Raising a lower bound a few operators at a time: one C–H σ bond and one Na–C σ bond of methylsodium with its C–H5 bond stretched to 1.25 Å, with one electron removed

Methylsodium (CH₃Na, SMILES [Na]C), with its C–H5 bond stretched from 1.09 to 1.25 Å. Bond lengths in Å: Na–C 2.33. We keep 4 electrons in 4 localized RHF/cc-pVDZ orbitals, and freeze the other 16. Filled in the mean field: 1 = σ(Na–C), 2 = σ(C–H5). Empty: 3 = σ*(Na–C), 4 = σ*(C–H5).

Let a_p and b_p remove an up and a down electron from orbital p, and E_pq = a_p†a_q + b_p†b_q. Then H = Σ h_pq E_pq + ½ Σ (pq|rs) (E_pq E_rs − δ_qr E_ps) is defined by these rounded integrals, with h_pq = h_qp and (pq|rs) = (qp|rs) = (rs|pq). Any others are set to zero. That can drop small repulsion integrals, apart from their mean field, which we add to h. With that and the rounding, this H is only a model of the active space. Energies are in millihartree.
h11 = −1525, h22 = −1818, h33 = −841, h44 = −1205, h12 = −136, h13 = 270, h14 = −44, h23 = 20, h24 = −144, h34 = 51
(11|11) = 499, (11|22) = 370, (11|33) = 296, (11|44) = 399, (22|22) = 613, (22|33) = 240, (22|44) = 585, (33|33) = 230, (33|44) = 253, (44|44) = 610
(12|12) = 21, (13|13) = 64, (14|14) = 24, (23|23) = 6, (24|24) = 152, (34|34) = 8
(11|12) = 24, (11|13) = −108, (11|23) = −12, (11|24) = 88, (22|12) = 25, (22|13) = −85, (22|14) = 26, (22|23) = −5, (22|24) = −15, (33|12) = 9, (33|13) = −32, (33|23) = −6, (33|24) = 39, (44|12) = 18, (44|13) = −101, (44|14) = 17, (44|23) = −5, (44|34) = 5
(12|13) = −8, (12|14) = 18, (12|23) = −8, (12|24) = 9, (12|34) = −10, (13|23) = 2, (13|24) = −39, (14|23) = −8, (14|24) = −6, (14|34) = −12, (23|24) = −4, (23|34) = 5

Here we take one electron away, and keep the same orbitals and geometry.

E₀ is the lowest energy of this finite-basis H for N↑ = 2 up and N↓ = 1 down electrons. Write u_p = a_p†a_p and d_p = b_p†b_p for the occupations. ⟨H⟩ is linear in the moments, the expectation values of normal-ordered products, which make up the reduced density matrices (RDMs). As H is real, we can take the state to be real, so that a product and its adjoint have the same moment. Minimizing ⟨H⟩ over all values of the moments that meet a chosen set of necessary conditions is a semidefinite program, and gives a lower bound (the variational 2-RDM method, or bootstrap).

The N-representability conditions that we impose are:
- Sum rules: ⟨(N↑ − 2)X⟩ = ⟨(N↓ − 1)X⟩ = 0, where X is 1, a_p†a_q or b_p†b_q.
- Box bounds: a product of occupations has a moment between 0 and 1, and any other moment is within ±0.5.
- ⟨A†A⟩ ≥ 0 for each single operator A that is a product of one or two creators or annihilators.
- The square O†O has ⟨O†O⟩ ≥ 0 for every real combination O of the operators in a chosen basis, so that their moment matrix ⟨A†B⟩ is positive semidefinite. It has a block for each way of changing N↑ and N↓: a†a (with b†b and 1), a†b, b†a, aa, ba, bb, a†a†, a†b†, b†b†, a, b, a† and b†. Complete blocks give the P (pair), Q (hole pair) and G (particle–hole) conditions.

This H is small enough to diagonalize, so we do that first. To make a trial state, we take the main kets of the exact lowest state, and optimize and round their amplitudes. This trial state, which we don't normalize, gives an upper bound. In its kets, pq creates the singlet pair a_p†b_q† + a_q†b_p†, pp creates a_p†b_p†, and a lone p creates a_p†.
ψ = 500|22 1⟩ − 182|11 2⟩ − 107|22 3⟩ − 53|44 1⟩ + 44|24 1⟩ + 24|13 2⟩ + 13|44 3⟩ − 9|12 3⟩ − 9|13 4⟩ + 7|11 4⟩ + 7|14 2⟩ − 6|11 3⟩ − 3|14 3⟩ + 3|33 4⟩ − 3|34 2⟩
Its energy is U ≈ −3912.941, and its correlation energy, counted from the determinant of its most occupied natural orbitals, is 17.5. The orbitals hold 1.07, 1.85, 0.04 and 0.03 electrons, each rounded separately. By the gap we mean U minus the lower bound, and by a gain or loss a rise or fall of the lower bound. We also solve with complete blocks beforehand, and use that bound and E₀ to judge our progress and decide when to stop.

We start with an empty basis. The bound is then −6381.

At each step we look for single operators or small groups that would rule out the current minimizer, and shortlist them, mainly by cheap estimates that use ψ. We try each candidate by solving again, and keep the one that raises the bound most per operator. Those that we show or work through are picked afterwards: the winner, and a sample that favours large gains and violations. Choices are made before rounding, and ties or very near ties are broken arbitrarily. Gains, losses and computed bounds follow from the rounded gaps, so a very small gain or loss shows as zero. Moments, matrix entries, weights and other diagnostics are each rounded from unrounded values, so they can disagree in the last digits, or show as zero when small. Numbers are computed in floating point unless they are called proved. Proved bounds are rounded outwards, and the windows between them come from the printed numbers, as do percentages. By the minimizer we mean the optimal moments, taken near their analytic centre if they aren't unique.

The dual solution is a certificate: it writes ⟨H⟩ as the bound plus nonnegative terms, such as weighted squares. A term's slack is its value in ψ, so the slacks add up to the gap and show where the bound, or ψ, falls short. In a tight certificate, an operator's square can therefore have a large weight only if the operator nearly annihilates ψ. A certificate's split into squares isn't unique, so squares that we quote in different places can come from different splits.

Step 1. The gap is 2468. We try 22 candidates, and show 5.
Terms with most slack, taking at most one from each block: 304(0.5 + ⟨a2†b4†b2a4⟩) has 154; 304(0.5 + ⟨a2†b2†b4a4⟩) has 124; 176(0.5 − ⟨a1†a2⟩) has 87.
The off-diagonal moments that lower the minimizer's energy most, relative to ψ, are ⟨b1†b3⟩ = −0.5 (−0.01 in ψ; coefficient 540 in ⟨H⟩, counting every term with this moment), ⟨a1†a3⟩ = −0.5 (−0.20 in ψ; coefficient 540 in ⟨H⟩) and ⟨a2†b4†b2a4⟩ = −0.5 (0.01 in ψ; coefficient 304 in ⟨H⟩).
Gains from some candidates: a2†a4, u3, b1†b3 and b2†b4 → 365; a1†b1 and a1†b3 → 14; a2†b2 and a4†b4 → 152; a1†b2†, a1†b3† and a4†b2† → 55; a2†b4† and a4†b2† → 152.
A larger group can help where its members can't. So when progress is slow, we may also add many of a block's operators at once, and repeatedly drop those that the certificate needs least. Of the groups along the way that are small enough for one step (never over 14) and keep over 15% of the gain that the pruning starts with, we take the one that gains most per operator. Blocks that are hardly violated or lack fewer than four operators are left out. A dash means that the operators added gain too little to be worth pruning, or that pruning left no such group.
block | lowest eigenvalue if complete | missing operators | gain from all | group left by pruning | its gain | per operator
a†a | −6.7 | 33 | 2467 | 1, a1†a2, a2†a4, a3†a1, u3, a4†a2, b1†b3, b2†b1, b2†b4, b4†b2 | 1157 | 116
a†b | −2.6 | 16 | 2115 | a1†b1, a1†b2, a1†b3, a2†b1, a2†b2, a2†b3, a2†b4, a3†b1, a3†b2, a3†b3, a4†b1, a4†b2, a4†b3, a4†b4 | 1475 | 105
b†a | −3.0 | 16 | 1646 | b1†a1, b1†a2, b1†a3, b1†a4, b2†a1, b2†a2, b2†a3, b2†a4, b3†a1, b3†a3, b4†a1, b4†a2, b4†a3, b4†a4 | 1373 | 98
aa | −1.3 | 6 | 401 | a2a1, a3a1, a4a1, a3a2, a4a2, a4a3 | 401 | 67
ba | −2.9 | 16 | 2077 | b2a2, b4a2, b2a4, b4a4 | 546 | 137
bb | −1.7 | 6 | 149 | – | – | –
a†a† | −1.3 | 6 | 401 | a1†a2†, a1†a3†, a1†a4†, a2†a3†, a2†a4†, a3†a4† | 401 | 67
a†b† | −5.3 | 16 | 1817 | a1†b1†, a1†b2†, a1†b3†, a1†b4†, a2†b1†, a2†b2†, a2†b4†, a3†b1†, a3†b2†, a3†b3†, a3†b4†, a4†b1†, a4†b2†, a4†b4† | 1509 | 108
b†b† | −1.8 | 6 | 290 | b1†b2†, b1†b3†, b1†b4†, b2†b3†, b2†b4†, b3†b4† | 290 | 48
a | −0.50 | 4 | 164 | – | – | –
b | −0.50 | 4 | 246 | b1, b2, b3, b4 | 246 | 62
a† | −1.1 | 4 | 209 | – | – | –
b† | −0.87 | 4 | 122 | – | – | –
We keep b2a2, b4a2, b2a4 and b4a4.

Step 2. The gap is 1922. We try 22 candidates, and show 7.
Gains from some candidates: u3 and b1†b3 → 76; b1a1 → 79; b3a1 and b1a3 → 140; b1a2 → 25; b1a3 → 38; b3a3 → 24; a1† and a2† → 86.
We again try pruning whole blocks.
block | lowest eigenvalue if complete | missing operators | gain from all | group left by pruning | its gain | per operator
a†a | −6.4 | 33 | 1922 | 1, a1†a2, a1†a3, a1†a4, a2†a4, a3†a1, u3, b1†b3, b2†b1, b4†b1, b4†b2 | 979 | 89
a†b | −2.7 | 16 | 1580 | a1†b1, a1†b2, a1†b3, a1†b4, a2†b1, a2†b2, a2†b3, a2†b4, a3†b1, a3†b2, a3†b3, a4†b1, a4†b2, a4†b3 | 1247 | 89
b†a | −3.1 | 16 | 1278 | b1†a1, b1†a2, b1†a3, b1†a4, b2†a1, b2†a2, b2†a3, b3†a1, b3†a2, b3†a3, b3†a4, b4†a1, b4†a2, b4†a3 | 972 | 69
aa | −1.2 | 6 | 363 | a2a1, a3a1, a4a1, a3a2, a4a2, a4a3 | 363 | 61
ba | −3.0 | 12 | 1531 | b1a1, b2a1, b3a1, b4a1, b1a2, b3a2, b1a3, b2a3, b3a3, b4a3, b1a4, b3a4 | 1531 | 128
bb | −1.7 | 6 | 149 | – | – | –
a†a† | −1.2 | 6 | 363 | a1†a2†, a1†a3†, a1†a4†, a2†a3†, a2†a4†, a3†a4† | 363 | 61
a†b† | −5.0 | 16 | 1315 | a1†b1†, a1†b2†, a1†b3†, a1†b4†, a2†b1†, a2†b2†, a2†b3†, a3†b1†, a3†b2†, a3†b3†, a3†b4†, a4†b1†, a4†b2†, a4†b3† | 1041 | 74
b†b† | −1.7 | 6 | 221 | b1†b2†, b1†b3†, b1†b4†, b2†b3†, b2†b4†, b3†b4† | 221 | 37
a | −0.56 | 4 | 128 | – | – | –
b | −0.58 | 4 | 193 | – | – | –
a† | −0.94 | 4 | 162 | – | – | –
b† | −0.64 | 4 | 74 | – | – | –
We keep b1a1, b2a1, b3a1, b4a1, b1a2, b3a2, b1a3, b2a3, b3a3, b4a3, b1a4 and b3a4.

In tables, O combines the new operators, and perhaps some already in the basis, so that its square has a negative average at the minimizer.

Step 3. The gap is 391. We try 22 candidates, and show 10.
Terms with most slack: 87(0.5 − ⟨a1†a2⟩) has 43; 72(0.5 − ⟨u3a2†a4⟩) has 36.
Off the diagonal, the energy is lowered most by ⟨a1†a2⟩ = 0.5 (0.00 in ψ; coefficient −272 in ⟨H⟩), ⟨d4b1†b3⟩ = 0.5 (0.00 in ψ; coefficient −178 in ⟨H⟩) and ⟨u1a2†a4⟩ = −0.45 (0.06 in ψ; coefficient 140 in ⟨H⟩).
The minimizer has ⟨b1†b4†b3b2⟩ = −0.5 (0.00 in ψ; coefficient 58 in ⟨H⟩), ⟨d1d4⟩ = 0 and ⟨d2d3⟩ = 0. For O = b4b1 + b3b2,
⟨O†O⟩ = ⟨d1d4⟩ + ⟨d2d3⟩ + 2⟨b1†b4†b3b2⟩ = 0.00 + 0.00 − 1.00 = −1.00, against 0 in ψ.
Adding b4b1 and b3b2 would constrain ⟨b1†b4†b3b2⟩, whose box-bound term has slack 29. They gain 29.
Other candidates:
add | O | ⟨O†O⟩ | in ψ | gain
a1†b2, a2†b2 | a1†b2 + a2†b2 | −1.0 | 0.04 | 74
b2b1, b4b1, b4b3 | b2b1 + b4b1 − b4b3 | −3.0 | 0 | 79
b2b1, b3b2, b4b3 | b2b1 − b3b2 − b4b3 | −3.0 | 0 | 79
a1†a3†, a1†a4†, a2†a4† | a1†a3† − a1†a4† − a2†a4† | −3.0 | 0.04 | 22
a1†a4†, a2†a3†, a2†a4† | a1†a4† + a2†a3† + a2†a4† | −2.9 | 0.08 | 48
a1†a4†, a2†a4† | a1†a4† + a2†a4† | −1.0 | 0.03 | 16
a1†b1†, a2†b1† | a1†b1† + a2†b1† | −0.91 | 0.049 | 72
a1†b4†, a2†b4† | a1†b4† + a2†b4† | −1.0 | 0.04 | 69
a1†, a2† | a1† + a2† | −0.93 | 0.052 | 68
We keep a1†b2 and a2†b2.

Step 4. The gap is 317. We try 22 candidates, and show 10.
(a) The minimizer has ⟨u2b2†b4⟩ = 0.13 (0.06 in ψ; coefficient −30 in ⟨H⟩), ⟨b2†b4⟩ = 0.02 (0.05 in ψ; coefficient −288 in ⟨H⟩), ⟨d2⟩ = 0.84, ⟨d4⟩ = 0.03, ⟨u2d2⟩ = 0.81 and ⟨u2d4⟩ = 0.03. For O = a2†b4 + 0.9 a2†b2,
⟨O†O⟩ = [⟨d4⟩ − ⟨u2d4⟩] + 0.81[⟨d2⟩ − ⟨u2d2⟩] + 1.8[⟨b2†b4⟩ − ⟨u2b2†b4⟩] = 0.000 + 0.024 − 0.198 = −0.174, against 0.002 in ψ.
Adding a2†b4 gains 9.
(b) The minimizer has ⟨u3a2†a4⟩ = 0.5 (0.00 in ψ; coefficient 68 in ⟨H⟩), ⟨u3a1†a4⟩ = 0.5 (0.00 in ψ; coefficient 0 in ⟨H⟩), ⟨u3a1†a2⟩ = 0.5 (0.00 in ψ; coefficient 14 in ⟨H⟩), ⟨u3⟩ = 0.06, ⟨u1u3⟩ = 0, ⟨u2u3⟩ = 0.03 and ⟨u3u4⟩ = 0.03. For O = a1†a3 + a2†a3 + a4†a3,
⟨O†O⟩ = [⟨u3⟩ − ⟨u1u3⟩] + [⟨u3⟩ − ⟨u2u3⟩] + [⟨u3⟩ − ⟨u3u4⟩] − 2⟨u3a1†a2⟩ − 2⟨u3a1†a4⟩ − 2⟨u3a2†a4⟩ = 0.06 + 0.03 + 0.03 − 1.00 − 1.00 − 1.00 = −2.88, against 0.08 in ψ.
Adding a1†a3, a2†a3 and a4†a3 would constrain ⟨u3a2†a4⟩, ⟨u3a1†a4⟩ and ⟨u3a1†a2⟩, whose box-bound terms have slack 36 + 17 + 17 = 70. They gain 67.
(c) For O = a3a2 + a4a3,
⟨O†O⟩ = ⟨u2u3⟩ + ⟨u3u4⟩ − 2⟨u3a2†a4⟩ = 0.03 + 0.03 − 1.00 = −0.94, against 0.043 in ψ.
Adding a3a2 and a4a3 would constrain ⟨u3a2†a4⟩, whose box-bound term has slack 36. They gain 33.
Gains from other candidates: a1†b1 → 0; a1†b4 → 6; a2†b3 → 1; a3†b1 → 4; a3†b2 → 3; b2b1 and b4b3 → 31; b4b1 and b3b2 → 29.
We keep a1†a3, a2†a3 and a4†a3.

Step 5. The gap is 250.1. We try 48 candidates, and show 15.
Terms with most slack: 62(0.5 − ⟨b1†b2†b4b3⟩) has 31; 62(0.5 − ⟨a1†a2†a4a3⟩) has 31; 58(0.5 + ⟨a1†a4†a3a2⟩) has 30.
(a) The minimizer has ⟨b1†b2†b4b3⟩ = 0.5 (0.00 in ψ; coefficient −62 in ⟨H⟩), ⟨d1d2⟩ = 0 and ⟨d3d4⟩ = 0. For O = b2b1 − b4b3,
⟨O†O⟩ = ⟨d1d2⟩ + ⟨d3d4⟩ − 2⟨b1†b2†b4b3⟩ = 0.00 + 0.00 − 1.00 = −1.00, against 0 in ψ.
Adding b2b1 and b4b3 would constrain ⟨b1†b2†b4b3⟩, whose box-bound term has slack 31. They gain 31.0.
(b) The minimizer has ⟨a1†a2†a4a3⟩ = 0.5 (0.01 in ψ; coefficient −62 in ⟨H⟩), ⟨u4a1†a3⟩ = 0.25 (0.00 in ψ; coefficient −178 in ⟨H⟩), ⟨u1⟩ = 0.93, ⟨u3⟩ = 0.07, ⟨u1u4⟩ = 0, ⟨u2u3⟩ = 0.04, ⟨u3u4⟩ = 0.03, ⟨a1†a3⟩ = −0.25 and ⟨u3a2†a4⟩ = 0.03. For O = a2†a3 + a4†a3 + 0.8 a4†a1,
⟨O†O⟩ = [⟨u3⟩ − ⟨u2u3⟩] + [⟨u3⟩ − ⟨u3u4⟩] + 0.64[⟨u1⟩ − ⟨u1u4⟩] − 2⟨u3a2†a4⟩ − 1.6⟨a1†a2†a4a3⟩ + 1.6[⟨a1†a3⟩ − ⟨u4a1†a3⟩] = 0.03 + 0.04 + 0.60 − 0.06 − 0.80 − 0.80 = −0.99, against 0.32 in ψ.
Adding a4†a1 would constrain ⟨a1†a2†a4a3⟩, whose box-bound term has slack 31. It gains 32.0.
(c) The minimizer has ⟨d2a1†a2⟩ = 0.033 (0.003 in ψ; coefficient 50 in ⟨H⟩), ⟨d2⟩ = 0.844 (0.870 in ψ), ⟨a2†b1†b2a3⟩ = −0.030 (0.01 in ψ; coefficient −16 in ⟨H⟩), ⟨d1⟩ = 0.12, ⟨u1d2⟩ = 0.804, ⟨u2d2⟩ = 0.82, ⟨u3d1⟩ = 0.00 and ⟨a1†b1†b2a3⟩ = −0.084. For O = a1†b2 + 0.8 a2†b2 − 0.7 a3†b1,
⟨O†O⟩ = [⟨d2⟩ − ⟨u1d2⟩] + 0.64[⟨d2⟩ − ⟨u2d2⟩] + 0.49[⟨d1⟩ − ⟨u3d1⟩] − 1.6⟨d2a1†a2⟩ + 1.4⟨a1†b1†b2a3⟩ + 1.12⟨a2†b1†b2a3⟩ = 0.040 + 0.015 + 0.059 − 0.053 − 0.118 − 0.034 = −0.091, against 0.0068 in ψ.
Adding a3†b1 gains 4.8.
Gains from other candidates: a1†a2 → 2.9; a1†a4 → 5.7; a2†a1 → 30.8; a2†a4 → 30.4; a4†a2 → 13.7; u4 → 5.6; a2†b1 → 0.5; a4a1 and a3a2 → 27.1; b2b1, b4b1 and b4b3 → 79.0; b2b1, b3b2 and b4b3 → 79.0; b4b1 and b3b2 → 29.0; a1†a4† and a2†a3† → 27.1.
We keep a4†a1, which moves an electron from σ(Na–C) to σ*(C–H5).

Step 6. The gap is 218.1. We try 50 candidates.
Slack in each block or other part of the certificate, leaving out any that rounds to zero: box bounds 186, single operators 2, a†a 5, a†b 4, ba 21.
Off the diagonal, the energy is lowered most by ⟨d4b1†b3⟩ = 0.5 (0.00 in ψ; coefficient −178 in ⟨H⟩), ⟨d1b2†b4⟩ = −0.5 (0.00 in ψ; coefficient 140 in ⟨H⟩) and ⟨a1†a3⟩ = −0.27 (−0.20 in ψ; coefficient 540 in ⟨H⟩).
As a check, we then solve for each operator not yet in block a†a, with these gains: the constant → 1.3; u1 → 4.1; a1†a2 → 2.9; a1†a4 → 5.9; a2†a1 → 32.4; u2 → 4.2; a2†a4 → 31.1; a3†a1 → 2.2; a3†a2 → 1.6; u3 → 0.2; a3†a4 → 0.0; a4†a2 → 0.7; u4 → 2.2; d1 → 0.1; b1†b2 → 0.0; b1†b3 → 0.0; b1†b4 → 0.0; b2†b1 → 1.6; d2 → 1.2; b2†b3 → 0.3; b2†b4 → 0.9; b3†b1 → 0.1; b3†b2 → 0.1; d3 → 0.0; b3†b4 → 0.0; b4†b1 → 0.1; b4†b2 → 0.1; b4†b3 → 0.0; d4 → 0.0.
And for each not yet in block a†b: a1†b1 → 0.4; a1†b3 → 1.0; a1†b4 → 6.4; a2†b1 → 0.5; a2†b3 → 1.3; a2†b4 → 8.3; a3†b1 → 6.7; a3†b2 → 8.4; a3†b3 → 0.3; a3†b4 → 1.9; a4†b1 → 1.1; a4†b2 → 0.9; a4†b3 → 0.0; a4†b4 → 0.0.
The best of these is also the best of our candidates. We keep a2†a1, which moves an electron from σ(Na–C) to σ(C–H5). Since a2†a1 puts an electron into the nearly full σ(C–H5), it nearly annihilates ψ, and its square averages to only 0.017 there. The new certificate has a2†a1 in the square of a4†a3 + 0.83 a2†a3 + 0.44 a4†a1 + 0.35 a2†a1 + …, with weight 83, and its cross terms with a2†a1 supply all of the coefficient 58 of ⟨a1†a4†a3a2⟩ in ⟨H⟩.

Step 7. The gap is 185.7. We try 49 candidates, and show 10.
(a) The minimizer has ⟨d1b2†b4⟩ = −0.5 (0.00 in ψ; coefficient 140 in ⟨H⟩), ⟨b1†b2†b4b3⟩ = 0.5 (0.00 in ψ; coefficient −62 in ⟨H⟩), ⟨d4b1†b3⟩ = 0.5 (0.00 in ψ; coefficient −178 in ⟨H⟩), ⟨d1d2⟩ = 0, ⟨d1d4⟩ = 0 and ⟨d3d4⟩ = 0. For O = b2b1 + b4b1 − b4b3,
⟨O†O⟩ = ⟨d1d2⟩ + ⟨d1d4⟩ + ⟨d3d4⟩ + 2⟨d1b2†b4⟩ − 2⟨b1†b2†b4b3⟩ − 2⟨d4b1†b3⟩ = 0.00 + 0.00 + 0.00 − 1.00 − 1.00 − 1.00 = −3.00, against 0 in ψ.
Adding b2b1, b4b1 and b4b3 would constrain ⟨b1†b2†b4b3⟩, ⟨d1b2†b4⟩ and ⟨d4b1†b3⟩, whose box-bound terms have slack 31 + 18 + 6 = 55. They gain 79.0.
(b) The minimizer has ⟨d2b1†b4⟩ = −0.5 (0.00 in ψ; coefficient 34 in ⟨H⟩), ⟨d1⟩ = 0.14, ⟨d2⟩ = 0.83, ⟨d4⟩ = 0.03, ⟨d2d4⟩ = 0 and ⟨b1†b4⟩ = 0.01. For O = b1†b2† − 0.9 b2†b4†,
⟨O†O⟩ = [1 − ⟨d1⟩ − ⟨d2⟩ + ⟨d1d2⟩] + 0.81[1 − ⟨d2⟩ − ⟨d4⟩ + ⟨d2d4⟩] − 1.8[⟨b1†b4⟩ − ⟨d2b1†b4⟩] = 0.03 + 0.11 − 0.92 = −0.78, against 0.068 in ψ.
Adding b1†b2† and b2†b4† would constrain ⟨d2b1†b4⟩, whose box-bound term has slack 9. They gain 14.8.
Gains from other candidates: a1†a2 → 3.0; u2 → 7.1; u4 → 2.1; b2†b1, b2†b3 and b4†b1 → 66.6; d2 → 1.9; a1†b4 → 6.7; b2b1 and b4b3 → 31.0; b4b1 and b3b2 → 29.0.
We keep b2b1, b4b1 and b4b3.

Step 8. The gap is 106.7. We try 51 candidates, and show 9.
Off the diagonal, the energy is lowered most by ⟨b1†b4†b3b2⟩ = −0.5 (0.00 in ψ; coefficient 58 in ⟨H⟩), ⟨a1†a2⟩ = 0.10 (0.00 in ψ; coefficient −272 in ⟨H⟩) and ⟨d4b1†b2⟩ = −0.5 (0.00 in ψ; coefficient 48 in ⟨H⟩).
The minimizer has ⟨a1†b2†b1a2⟩ = 0.091 (0.00 in ψ; coefficient 42 in ⟨H⟩), ⟨u1⟩ = 0.95, ⟨u3⟩ = 0.06, ⟨d1⟩ = 0.14, ⟨u1u2⟩ = 0.91, ⟨u1u3⟩ = 0.04, ⟨d1d2⟩ = 0 and ⟨a1†b1†b2a3⟩ = −0.086. For O = a1†a3 − 0.9 a2†a1 + 0.9 b2†b1,
⟨O†O⟩ = [⟨u3⟩ − ⟨u1u3⟩] + 0.81[⟨u1⟩ − ⟨u1u2⟩] + 0.81[⟨d1⟩ − ⟨d1d2⟩] + 1.8⟨a1†b1†b2a3⟩ − 1.62⟨a1†b2†b1a2⟩ = 0.020 + 0.032 + 0.113 − 0.155 − 0.147 = −0.137, against 0.028 in ψ.
Adding b2†b1 gains 2.2.
Other candidates:
add | O | ⟨O†O⟩ | in ψ | gain
a2†a4 | a2†a3 − a2†a4 | −0.94 | 0.017 | 4.0
a4†a2 | a4†a3 + 0.5 a4†a2 | −0.20 | 0.31 | 1.1
b1†b3, b2†b4 | b1†b3 − b2†b4 | −1.0 | 0.02 | 29.7
a1†b4 | a1†b2 − a1†b4 | −0.15 | 0.041 | 6.7
b3b1 | b2b1 + b3b1 | −1.0 | 0 | 22.0
b3b2 | b4b1 + b3b2 | −1.0 | 0 | 29.0
b4b2 | b2b1 − b4b2 | −1.0 | 0 | 35.0
b1†b2†, b2†b4† | b1†b2† − 0.9 b2†b4† | −0.77 | 0.068 | 14.8
We keep b4b2, which takes a pair from σ(C–H5) and σ*(C–H5). The new certificate has b4b2 in the square of b4b2 − 0.04 b2b1 + 0.04 b4b1 + …, with weight 478, and its cross terms with b4b2 supply 34 of the coefficient 48 of ⟨d4b1†b2⟩ in ⟨H⟩.

Step 9. The gap is 71.7. We try 49 candidates, and show 10.
Slack by part: box bounds 42, single operators 2, a†a 4, a†b 4, ba 20.
Terms with most slack: 58(0.5 + ⟨b1†b4†b3b2⟩) has 29; the square of b4a1 − 0.51 b4a3 + 0.26 b3a3 − 0.22 b1a3 + … with weight 174 has 11.
(a) The minimizer has ⟨u2b2†b4⟩ = 0.13 (0.06 in ψ; coefficient −30 in ⟨H⟩), ⟨b2†b4⟩ = 0.017 (0.052 in ψ; coefficient −288 in ⟨H⟩), ⟨d2⟩ = 0.83, ⟨d4⟩ = 0.03, ⟨u2d2⟩ = 0.79 and ⟨u2d4⟩ = 0.03. For O = a2†b4 + 0.9 a2†b2,
⟨O†O⟩ = [⟨d4⟩ − ⟨u2d4⟩] + 0.81[⟨d2⟩ − ⟨u2d2⟩] + 1.8[⟨b2†b4⟩ − ⟨u2b2†b4⟩] = 0.000 + 0.032 − 0.203 = −0.171, against 0.002 in ψ.
Adding a2†b4 gains 8.5.
(b) The minimizer has ⟨b2†b3⟩ = −0.011 (−0.038 in ψ; coefficient 40 in ⟨H⟩), ⟨u2b2†b3⟩ = −0.056 (−0.040 in ψ; coefficient −10 in ⟨H⟩), ⟨d3⟩ = 0.005 and ⟨u2d3⟩ = 0.005. For O = a2†b3 − 0.7 a2†b2,
⟨O†O⟩ = [⟨d3⟩ − ⟨u2d3⟩] + 0.49[⟨d2⟩ − ⟨u2d2⟩] − 1.4[⟨b2†b3⟩ − ⟨u2b2†b3⟩] = 0.000 + 0.020 − 0.063 = −0.043, against 0.0017 in ψ.
Adding a2†b3 gains 1.4.
(c) The minimizer has ⟨b1†b4†b3b2⟩ = −0.5 (0.00 in ψ; coefficient 58 in ⟨H⟩), ⟨d1d4⟩ = 0 and ⟨d2d3⟩ = 0. For O = b4b1 + b3b2,
⟨O†O⟩ = ⟨d1d4⟩ + ⟨d2d3⟩ + 2⟨b1†b4†b3b2⟩ = 0.00 + 0.00 − 1.00 = −1.00, against 0 in ψ.
Adding b3b2 would constrain ⟨b1†b4†b3b2⟩ and ⟨d2b3†b4⟩, whose box-bound terms have slack 29 + 2 = 31. It gains 33.0.
Gains from other candidates: u1 → 6.3; a1†a2 → 3.0; a1†a4 → 5.9; u4 → 2.1; a3†b1 → 5.6; b3b1 → 6.0; b1†b4†, b2†b3† and b2†b4† → 11.1.
We keep b3b2, which takes a pair from σ(C–H5) and σ*(Na–C). The new certificate has b3b2 in the square of b3b2 + 0.07 b4b1 + 0.04 b4b3 + …, with weight 413, and its cross terms with b3b2 supply all of the coefficient 58 of ⟨b1†b4†b3b2⟩ in ⟨H⟩.

If a square averages to −v at the minimizer, forcing it up to zero should raise the bound by about kv²/2, where k is its stiffness. A new operator often gains more than that, since it allows other squares too. One extra solve gives the stiffness of every square: 1/k = gᵀ(∇²Φ)⁻¹g, where g is the gradient of that average with respect to the independent moments, and Φ = −μ Σ log det is the interior-point solver's barrier, summed over the blocks and scalar inequalities, at the central path's point with μ = gap/200. These estimates can be a poor guide, so we leave them out at steps where box bounds account for much of the gap, and out of a step's table, or its set of worked examples, if that has an estimate far above the gap.

Step 10. The gap is 38.7. We try 50 candidates, and show 14.
Terms with most slack: the square of b4a1 − 0.51 b4a3 + 0.26 b3a3 − 0.22 b1a3 + … with weight 174 has 11; the square of a2†a3 + 0.77 a4†a3 + 0.41 a4†a1 + 0.32 a2†a1 + … with weight 82 has 4.1; 8.0(0.5 + ⟨u2a3†a4⟩) has 4.0.
(a) The minimizer has ⟨u2b2†b4⟩ = 0.13 (0.06 in ψ; coefficient −30 in ⟨H⟩), ⟨b2†b4⟩ = 0.017 (0.052 in ψ; coefficient −288 in ⟨H⟩), ⟨d2⟩ = 0.83, ⟨d4⟩ = 0.03, ⟨u2d2⟩ = 0.79 and ⟨u2d4⟩ = 0.03. For O = a2†b4 + 0.9 a2†b2,
⟨O†O⟩ = [⟨d4⟩ − ⟨u2d4⟩] + 0.81[⟨d2⟩ − ⟨u2d2⟩] + 1.8[⟨b2†b4⟩ − ⟨u2b2†b4⟩] = 0.000 + 0.032 − 0.203 = −0.171, against 0.002 in ψ.
Adding a2†b4 would give the enlarged matrix the lowest eigenvalue −0.10, whose eigenvector's square has stiffness 1400, which suggests a gain of 7.0. It gains 8.5.
(b) The minimizer has ⟨u1a3†a4⟩ = 0.49 (0.00 in ψ; coefficient 0 in ⟨H⟩), ⟨u3⟩ = 0.06, ⟨u4⟩ = 0.02, ⟨u1u3⟩ = 0.04, ⟨u1u4⟩ = 0 and ⟨a3†a4⟩ = −0.01. For O = a1†a3 + a1†a4,
⟨O†O⟩ = [⟨u3⟩ − ⟨u1u3⟩] + [⟨u4⟩ − ⟨u1u4⟩] + 2[⟨a3†a4⟩ − ⟨u1a3†a4⟩] = 0.02 + 0.02 − 1.00 = −0.96, against 0.045 in ψ.
Adding a1†a4 would give eigenvalue −0.69 and stiffness 120, so we expect 29. It gains 5.9.
(c) The minimizer has ⟨d2⟩ = 0.832 (0.87 in ψ), ⟨d2a1†a3⟩ = −0.213 (−0.18 in ψ; coefficient −170 in ⟨H⟩), ⟨u1d2⟩ = 0.809 and ⟨u3d2⟩ = 0.06. For O = a1†b2 − 0.3 a3†b2,
⟨O†O⟩ = [⟨d2⟩ − ⟨u1d2⟩] + 0.09[⟨d2⟩ − ⟨u3d2⟩] + 0.6⟨d2a1†a3⟩ = 0.023 + 0.069 − 0.128 = −0.036, against 0.0067 in ψ.
Adding a3†b2 would give eigenvalue −0.048 and stiffness 4500, so we expect 5.2. It gains 6.5.
Gains from other candidates: a1†a2 → 3.0; u2 → 7.1; a3†a1 → 2.6; b2†b3 → 0.3; a1†b1 → 0.7; a1†b4 → 6.7; a2†b1 → 0.8; a3†b1 → 5.6; a3a2 and a4a2 → 3.8; b3b1 → 2.0; a1†a3†, a1†a4† and a2†a4† → 5.8.
We keep a2†b4, which moves an electron from σ*(C–H5) to σ(C–H5) and flips its spin. Since a2†b4 takes an electron from the nearly empty σ*(C–H5), it nearly annihilates ψ, and its square averages to only 0.010 there. The new certificate has a2†b4 in the square of a2†b4 + 0.38 a2†b2 − 0.04 a1†b2, with weight 182, and its cross terms with a2†b4 supply 14 of the coefficient 18 of ⟨a1†b4†b2a2⟩ in ⟨H⟩.

Steps 11 to 16, showing only what we keep:
step | gap | add | O | ⟨O†O⟩ | in ψ | gain
11 | 30.2 | u2 | a4†a3 + 0.4 u2 | −0.19 | 0.20 | 7.7
12 | 22.51 | a3†b2 | a1†b2 − 0.2 a3†b2 | −0.023 | 0.0004 | 5.48
13 | 17.03 | a4†b1 | a2†b4 − 0.3 a4†b1 | −0.0070 | 0.00008 | 3.13
14 | 13.90 | a1†a2 | a1†a2 − a4†a3 | −0.93 | 0.083 | 3.00
15 | 10.90 | b3b1 | b3b1 − b4b2 | −1.0 | 0 | 2.00
16 | 8.90 | a2†b3 | a2†b3 − 0.9 a2†b2 | −0.056 | 0.0033 | 1.18

With 35 operators added, the bound is −3920.66 and the gap is 7.72. We stop here to keep the program small.

To judge what completing one block would gain, we can add up kv²/2 over the negative eigenvectors that it would have at the last minimizer:
block | lowest eigenvalue | Σ kv²/2 | gain
a†a | −0.059 | 1.1 | 7.55
a†b | −0.036 | 1.1 | 1.75
b†a | 0 | 0 | 0.00
aa | −0.032 | 0.56 | 1.58
a†a† | −0.032 | 0.56 | 1.58
a†b† | −0.030 | 0.38 | 1.60
b†b† | 0.0071 | 0 | 0.00
Completing every block, which gives all of P, Q and G, would leave a gap of 0.150. Adding the T1 and T2 conditions as well, ⟨O†O + OO†⟩ ≥ 0 for every cubic O, would leave 0.130.

Call an orbital full if it holds over 1.5 electrons in ψ, empty if under 0.5, and otherwise half-full. This is what the bound loses when a whole class of operators is taken out of the basis, leaving aside the constant and any linear operators:
takes electrons from | puts them into | operators | loss
full | half-full | 2 | 27.3
empty | half-full | 1 | 36.5
half-full | full | 1 | 33.5
full | full | 2 | 91.8
empty | full | 3 | 78.4
half-full | empty | 2 | 34.5
empty | empty | 1 | 70.5
full | empty | 1 | 3.83
half-full, half-full | – | 1 | 257.1
full, half-full | – | 3 | 350
empty, half-full | – | 6 | 885
full, full | – | 1 | 255.7
empty, full | – | 6 | 912
empty, empty | – | 5 | 837

The sum-of-squares certificate for the conditions that we chose, rounded to rational numbers and verified in exact arithmetic, proves E₀ ≥ −3920.66. These are some of its main squares:
weight | operator | slack
681 | b4a4 − 0.23 b1a2 + 0.22 b2a2 − 0.14 b2a4 + … | 0.2
630 | b4a2 + 0.23 b2a4 − 0.12 b4a1 − 0.08 b2a2 + … | 0.6
539 | a2†b4 − 0.27 a4†b1 + 0.09 a2†b2 + … | 0.1
485 | b2a4 + 0.1 b2a3 − 0.08 b2a2 + 0.06 b1a1 + … | 0.1
120 | a1†b2 + 0.54 a2†b2 − 0.18 a3†b2 + 0.11 a4†b1 | 0.1
69 | a4†a3 + 0.4 a2†a1 + 0.21 a4†a1 + … | 0.4
The operator b1a2 − 0.4 b2a2 takes an electron from the combination of orbitals φ1 − 0.4φ2 (where φ_p is orbital p), which holds only 0.003 down electrons. So its square averages to only 0.0015 in ψ, against 0.11 for b1a2 alone.
To see why b4a2 and b2a2 go together, note that b4a2|24 1⟩ = b2a2|22 1⟩ and b4a2|14 2⟩ = −b2a2|22 1⟩. In ψ, |24 1⟩, |14 2⟩ and |22 1⟩ have amplitudes 44, 7 and 500, so they cancel in b4a2 − 0.074 b2a2. Its square averages to 0.00039 in ψ, against 0.0045 for b4a2 alone.
Note that a2†b4|44 1⟩ = a4†b1|11 2⟩. These kets have amplitudes −53 and −182 in ψ, so they cancel in a2†b4 − 0.29 a4†b1. Its square averages to 0.00008 in ψ, against 0.010 for a2†b4 alone.

With the trial state, we have proved −3920.66 ≤ E₀ ≤ −3912.94, a window of 7.72, or 44% of ψ's correlation energy. Our earlier diagonalization gave E₀ ≈ −3913.07, so the lower bound is off by 7.59 and the upper by 0.13.